Certifying the spin gap of a 10-site piece of the triangular lattice in the Hubbard model

The sites, with one orbital each, lie on a triangular grid:

 1   2   3       4
       5   6   7   8
     9  10

The 14 nearest-neighbour bonds are 1–2–3, 5–6–7–8, 9–10, 2–5, 3–5, 3–6, 4–7, 4–8, 5–9, 5–10 and 6–10. The Hamiltonian is H = −t Σ hᵢⱼ + U Σ nᵢ↑nᵢ↓, where hᵢⱼ = Σσ (c†ᵢσ cⱼσ + h.c.) hops along a bond. Here t = −1 and U = 4, so energies are in units of |t|.

For 12 electrons in this finite lattice model, E(S) is the lowest energy with total spin S. Which spin lies lowest, and by how much?

Bounds are rounded outwards (lower ones down, upper ones up). Gaps and percentages come from the rounded numbers.

The one-electron levels are −2.138, −1.605, −1.267, −1 (twice), −0.157, 0.503, 1.263, 2.071 and 3.330, so 12 free electrons close a shell below a gap of 0.660. Site by site, the frontier orbitals are (0.61, −0.10, −0.35, −0.22, −0.25, 0.40, 0.25, −0.22, −0.19, 0.28) at −0.157 and (0.43, 0.21, −0.39, 0.21, 0.07, −0.48, −0.11, 0.21, 0.50, 0.18) at 0.503. The table has the first four of the five possible spins.

S | multiplets | free electrons | E(S) ≤ (Lanczos vector)
0 | 13,860 | −14.33 | −1.959
1 | 20,790 | −13.67 | −1.668
2 | 8,250 | −11.41 | −0.407
3 | 1,155 | −8.34 | 1.250

The trial states suggest Δ = E(1) − E(0) ≈ 0.291, but a positive lower bound on Δ needs a lower bound on E(1) above −1.959. We minimize ⟨H⟩ over moments for which ⟨A†B⟩ is a positive semidefinite matrix, and verify the dual solution in interval arithmetic. The sector enters as ⟨A†Z⟩ = 0 for Z = Σnᵢ − 12 and the total Sᶻ − S and S⁺, which annihilate a multiplet's top state. Moments are averaged over the symmetry (4↔8). Rung 0 draws A and B from 1, cᵢσ, nᵢ, nᵢ↑nᵢ↓, cᵢ↑cᵢ↓ and the spins Sᵢ, and each later rung adds a family, all together with adjoints, spin-rotated images and i ↔ j.

rung | added | moments | seconds | E(0) ≥ | E(1) ≥ | Δ ≥ | Δ ≤
0 | – | 276 and 505 | 0.2 | −6.335 | −5.674 | −3.715 | 4.667
1 | nᵢ↓cᵢ↑ on the 10 sites | 386 and 725 | 0.3 | −2.735 | −2.392 | −0.433 | 1.067
2 | Sᶻᵢcⱼ↑ + S⁻ᵢcⱼ↓ on the 14 bonds | 980 and 1998 | 3.2 | −2.268 | −1.932 | 0.027 | 0.600
3 | Sᶻᵢcₖ↑ + S⁻ᵢcₖ↓ on the 13 pairs i, k two bonds apart | 1943 and 4198 | 23 | −2.141 | −1.862 | 0.097 | 0.473

Rung 2 is the first to prove Δ > 0, and the last bracket is 129% as wide as the expected gap. For the other spins, rung 1 without the condition on S⁺ gives E(S) ≥ −1.210 for all S ≥ 2. So the ground state is a singlet, and these bounds put every other spin at least 0.097 higher. The differences of each rung's two lower bounds, 0.343, 0.336 and 0.279 from rung 1 on, are only estimates. At rung 2, a rotation-invariant mixture with only ⟨S²⟩ ≥ 2 has 980 moments and gives E(1) ≥ −2.285, a loss of 0.353. Keeping Sᶻ = 1 but dropping the condition on S⁺ gives −1.936, a loss of 0.004.

Some uncertified moments at rung 3, beside the symmetry-averaged trial states', are:

moment | S = 0, optimum | S = 0, trial | S = 1, optimum | S = 1, trial
⟨Sᶻ₁⟩ | 0.000 | 0.000 | 0.358 | 0.403
⟨Sᶻ₂⟩ | 0.000 | 0.000 | 0.018 | 0.003
⟨Sᶻ₃⟩ | 0.000 | 0.000 | 0.102 | 0.095
⟨Sᶻ₄⟩ | 0.000 | 0.000 | 0.043 | 0.030
⟨Sᶻ₅⟩ | 0.000 | 0.000 | 0.006 | 0.0003
⟨Sᶻ₆⟩ | 0.000 | 0.000 | 0.214 | 0.256
⟨Sᶻ₇⟩ | 0.000 | 0.000 | 0.041 | 0.036
⟨Sᶻ₉⟩ | 0.000 | 0.000 | 0.163 | 0.167
⟨h₁₂⟩ | −1.119 | −1.143 | −0.814 | −0.730
⟨h₂₃⟩ | −0.878 | −0.841 | −1.057 | −1.136
⟨h₂₅⟩ | −0.701 | −0.689 | −0.742 | −0.748
⟨h₃₅⟩ | −0.777 | −0.765 | −0.883 | −0.904
⟨h₃₆⟩ | −0.906 | −0.951 | −0.560 | −0.457
⟨h₄₇⟩ | −1.062 | −1.095 | −1.038 | −1.063
⟨h₄₈⟩ | −1.248 | −1.255 | −1.230 | −1.264
⟨h₅₆⟩ | −0.719 | −0.753 | −0.629 | −0.613
electrons per orbital at −1.000 | 1.895 | 1.898 | 1.882 | 1.902
electrons per orbital at −0.157 | 1.579 | 1.652 | 1.082 | 1.026
electrons per orbital at 0.503 | 0.443 | 0.392 | 0.903 | 0.972
electrons per orbital at 1.263 | 0.226 | 0.220 | 0.283 | 0.255

For other values of U the first rungs give these lower bounds on Δ.

U | E(0) ≤ | E(1) ≤ | difference | rung 1 | rung 2
−8 | −52.319 | −47.535 | 4.784 | 3.032 | 3.519
−2 | −22.244 | −21.084 | 1.160 | 0.772 | 0.900
1 | −10.854 | −10.340 | 0.514 | 0.411 | 0.473
2 | −7.660 | −7.247 | 0.413 | 0.090 | 0.294
8 | 7.836 | 8.013 | 0.177 | −0.931 | −0.245
16 | 25.194 | 25.285 | 0.091 | −1.195 | −0.410